The vertical doublet–quartet gap of AlN⁺, by partitioning

AlN⁺ has a bond of 2.06 Å, with z pointing from Al to N. Ĥ is the Coulomb Hamiltonian of 7 electrons (12 more are frozen) in 8 orbitals: 5σ² 6σ² 7σ¹ 2π² of Hartree–Fock (ROHF) in cc-pVTZ, and the 3 virtual combinations closest to the STO-3G space. Its rounded integrals define a finite-basis problem, not the continuum one. Energies are in mEh, with totals counted from E(ROHF) = −296.048 Eh. The spin-averaged Fock levels are 5σ −1259 (93% on N), 6σ −647 (90% on Al), 7σ −472 (86% on N), 2π −468 (99% on N), 3π 3 (99% on Al) and 8σ 148 (88% on Al). Percentages are uncertified weights of orbitals on atoms and, below, of vectors in excitations i → a of the ROHF determinant (only the largest are listed). The active orbitals are then relaxed to minimize the mean energy of the two states below (CASSCF), and keep their names.

Bound G = E(quartet) − E(doublet) between the lowest states of each spin in these orbitals (labels in C₂v), from growing sets of perturbatively selected configurations. Bounds are rounded outwards. Widths are taken from the printed bounds; other table entries, intermediate steps and diagnostics use unrounded values.

As an exception, the bounds on G come from the printed bounds on the two energies. The Ritz bound U is rounded up.

Each set starts from the heaviest configuration in its spin's lowest state, as found by an untimed diagonalization. The kept configurations give a Ritz bound U, with residual r. Replacing Ĥ's block among the others by anything smaller gives a lower bound, as a small Schur complement. Two choices are a flat floor q, and a scaled diagonal U + κ(D − U), with D each configuration's mean energy. The best q and κ are found from that whole block, and proved by Cholesky factorizations. For small r, the scaled bound is usually about U − e₂/κ, where e₂ = Σr²/(D − U) is the second-order correction.

The doublet (560 ²A₂ states) starts from ROHF's occupations. Left outside is a state that is 69% 6σ → 7σ, too low for a useful κ. 
kept | ms | U | ‖r‖ | q | flat bound | e₂ | κ | scaled bound | state that limits κ
2 | 74 | 111.1 | 224 | 81 | −128.4 | – | – | – | 69% 6σ → 7σ
9 | 190 | 64.4 | 252 | 491 | −61.1 | 68.1 | 0.53 | −49.8 | 34% 6σ 2π → 7σ 3π
17 | 150 | 27.0 | 211 | 600 | −43.0 | 32.5 | 0.60 | −24.2 | 32% 5σ 6σ → 7σ 8σ
48 | 140 | 10.9 | 168 | 616 | −35.0 | 17.9 | 0.64 | −17.2 | 27% 6σ² → 2π 3π
116 | 120 | −5.0 | 83.8 | 637 | −16.6 | 3.38 | 0.68 | −10.2 | 26% 6σ² → 2π 3π
254 | 210 | −8.20 | 29.3 | 1299 | −8.89 | 0.325 | 0.79 | −8.64 | 15% 5σ 6σ² → 7σ 3π²
With 116 kept, the scaled bound is 1.7 under the uncertified −8.532, and the flat one 8.1. Plain U − e₂ is no bound: with 9 kept it gives −3.7, above that −8.532.

The quartet (352 ⁴A₂ states) starts from ROHF's occupations. Its largest second-order terms are 8.66 (6σ → 8σ), 4.54 (7σ 2π → 3π 8σ) and 4.06 (6σ 2π → 7σ 3π). With a residual norm of 216.51 and q = 60, the flat bound is 35.26 − √(24.74² + 216.51²) ≈ −182.7.
kept | ms | U | ‖r‖ | q | flat bound | e₂ | κ | scaled bound | state that limits κ
1 | 38 | 10.6 | 217 | 60 | −182.7 | 44.7 | 0.13 | −144.2 | 68% 6σ → 7σ
5 | 51 | 3.3 | 205 | 151 | −141.2 | 37.6 | 0.36 | −85.3 | 70% 6σ → 7σ
13 | 46 | −14.5 | 192 | 421 | −91.1 | 29.6 | 0.62 | −62.0 | 14% 6σ 2π → 7σ 3π
35 | 43 | −35.1 | 134 | 440 | −74.5 | 10.9 | 0.66 | −52.3 | 44% 6σ² → 2π 3π
78 | 54 | −44.2 | 61.6 | 458 | −53.0 | 1.95 | 0.69 | −47.3 | 27% 5σ 6σ² → 7σ 2π 3π
159 | 70 | −46.07 | 27.1 | 1045 | −46.78 | 0.302 | 0.78 | −46.48 | 40% 6σ² → 3π²
With 78 kept, the scaled bound is 0.92 under the uncertified −46.379, and the flat one 6.6. Plain U − e₂ is no bound: with 1 kept it gives −34.1, above that −46.379. Ignoring the signs outside the kept 78, as Gershgorin's discs do, would cut κ from 0.69 to 0.32.

Factorizations show that no other symmetry of either spin in this space falls below its bound. Row by row, with the better lower bound, G lies in [−255.3, 139.0], [−149.7, 53.1], [−89.0, 9.7], [−63.2, −17.9], [−42.3, −34.0] and [−38.28, −37.43]. The last is [−1.042, −1.018] eV, with a width of 2.2% of the uncertified |G| = 37.85 mEh. In this space the quartet is lower, as row 4 is the first to show.

Varying Al–N, with new orbitals and about 45% kept:
Al–N | doublet | energy | quartet | energy | G
2.06 Å | ²A₂, 51% ROHF's occupations | [−8.64, −8.20] | ⁴A₂, 82% ROHF's occupations | [−46.48, −46.07] | [−38.28, −37.43]
2.40 Å | ²A₂, 73% ROHF's occupations | [24.656, 24.745] | ⁴A₂, 92% ROHF's occupations | [−55.851, −55.787] | [−80.596, −80.443]
2.80 Å | ²A₂, 89% ROHF's occupations | [36.846, 36.859] | ⁴A₂, 94% ROHF's occupations | [−59.122, −59.114] | [−95.981, −95.960]
3.30 Å | ²B₁, 65% 2π → 7σ | [40.496, 40.499] | ⁴A₂, 94% ROHF's occupations | [−60.042, −60.040] | [−100.541, −100.536]

So G falls at each step from 2.06 Å to 3.30 Å.